Six pairs in 12 random-matrix levels, with two bands

A grain has 12 twofold levels at ε₁, …, ε₁₂ = 0, 1.5, 1.9, 2.1, 3.3, 4.7, 6, 6.9, 7.1, 8.9, 10.3, 11. With b_i† creating a pair in level i and n_i = b_i†b_i = 0 or 1, H = Σ 2ε_i n_i − Σ G_ij b_i†b_j, where G_ij = 0.8 among odd levels, 0.4 among even ones and 0.1 between the two. Bound the lowest energy E of 12 electrons that are all paired (924 states).

Bounds are rounded outwards (lower ones down, upper ones up). Gaps come from the printed numbers.

The best single filling of six levels gives E ≤ 27 − 3.6 = 23.4. Second-order perturbation theory lowers that by 0.8²/5.4 + 0.8²/7.6 + 0.8²/8.2 + 0.8²/10.4 + … (36 terms) ≈ 0.715, to 22.685, which the bounds below show to be over E. ⟨H⟩ is linear in the positive matrix P_ij = ⟨b_i†b_j⟩ of trace 6, and a single pair's energies are ≥ −1.37, 2.33, 2.90, 3.89, …, so E ≥ 6·(−1.37) = −8.22. Yang's cap of 6·7/12 = 7/2 on P's eigenvalues gives E ≥ (7/2)·(−1.37) + (5/2)·2.33 ≥ 1.03.

Projected BCS gives E ≤ 22.535 and diagonalization gives E ≤ 22.388, a gain of 1.012 on the single filling, and gaps are shares of that. Minimizing ⟨H⟩ under more and more conditions that every state obeys (⪰ 0 marks a Gram matrix) gives lower bounds:
(1) P ⪰ 0, ⟨n_i⟩ ≤ 1 and Σ⟨n_i⟩ = 6 (78 moments, 30 ms): E ≥ 9.101, gap 1313%. This optimum has |P(1,2)| = 1.00, above √((1 − ⟨n₁⟩)(1 − ⟨n₂⟩)) = √((1 − 1.00)(1 − 1.00)), which (2) forbids.
(2) Holes, ⟨b_i b_j†⟩ ⪰ 0 (78 moments, 30 ms): E ≥ 22.312, gap 7.5%.
(3) Positive density matrices for all 66 sets of two levels (144 moments, 0.2 s): E ≥ 22.312, no gain to these digits.
(4) ⟨n_i n_j⟩ ⪰ 0 and Σ_j ⟨n_i n_j⟩ = 6⟨n_i⟩ (144 moments, 0.2 s): E ≥ 22.318, gap 6.9%. This optimum violates (5), with the eigenvalue −0.013 at k = 8.
(5) The 24 matrices ⟨m b_i†b_j + (1 − m) b_j b_i†⟩ ⪰ 0, with m = n_k or 1 − n_k and i, j ≠ k (144 moments, 0.3 s): E ≥ 22.328, gap 5.9%.
(6) Both halves of (5) separately, with Σ_(k≠i,j) ⟨n_k b_i†b_j⟩ = 5 P_ij for i ≠ j (804 moments, 0.8 s): E ≥ 22.361, gap 2.7%.
At (5), dropping (2) gives 22.280, (3) gives 22.312 and (4) gives 22.315.

Some of the moments at some of these optima (uncertified), beside the trial states':
optimum | (1) | (2) | (4) | (6) | projected BCS | diagonalization
⟨n₁⟩ | 1.00 | 0.98 | 0.98 | 0.98 | 0.98 | 0.98
⟨n₃⟩ | 1.00 | 0.96 | 0.96 | 0.96 | 0.97 | 0.97
⟨n₄⟩ | 1.00 | 0.99 | 0.99 | 0.99 | 1.00 | 0.99
⟨n₅⟩ | 1.00 | 0.91 | 0.92 | 0.93 | 0.94 | 0.93
⟨n₆⟩ | 0.23 | 0.96 | 0.95 | 0.96 | 0.97 | 0.97
⟨n₇⟩ | 0.41 | 0.10 | 0.10 | 0.09 | 0.08 | 0.08
⟨n₈⟩ | 0.04 | 0.02 | 0.02 | 0.02 | 0.01 | 0.02
⟨n₉⟩ | 0.22 | 0.06 | 0.06 | 0.05 | 0.04 | 0.04
⟨n₁₀⟩ | 0.02 | 0.01 | 0.01 | 0.01 | 0.002 | 0.01
⟨n₁₂⟩ | 0.01 | 0.004 | 0.004 | 0.004 | 0.001 | 0.003
P(6,1) | 0.48 | 0.03 | 0.03 | 0.02 | 0.02 | 0.02
P(6,5) | 0.48 | 0.05 | 0.06 | 0.04 | 0.04 | 0.04
P(6,7) | 0.31 | 0.13 | 0.15 | 0.13 | 0.11 | 0.10
P(6,8) | 0.10 | 0.12 | 0.13 | 0.12 | 0.03 | 0.11
P(6,12) | 0.05 | 0.04 | 0.04 | 0.04 | 0.02 | 0.04
P's top eigenvalue | 6.00 | 1.27 | 1.27 | 1.23 | 1.20 | 1.20

In all, E is 22.361 to 22.388, with the lower bound from step (6), whose own certificate isn't printed. Other sectors are bounded by separate runs of step (6) and of the trial states. A single electron added to level 7 blocks it and brings ε = 6, for an energy of 28.828 to 28.834, while 6 pairs have 22.361 to 22.388 and 7 have 33.411 to 33.435. The first minus the mean of the other two, an odd–even difference, is 0.916 to 0.948, so an unpaired electron in this level costs energy.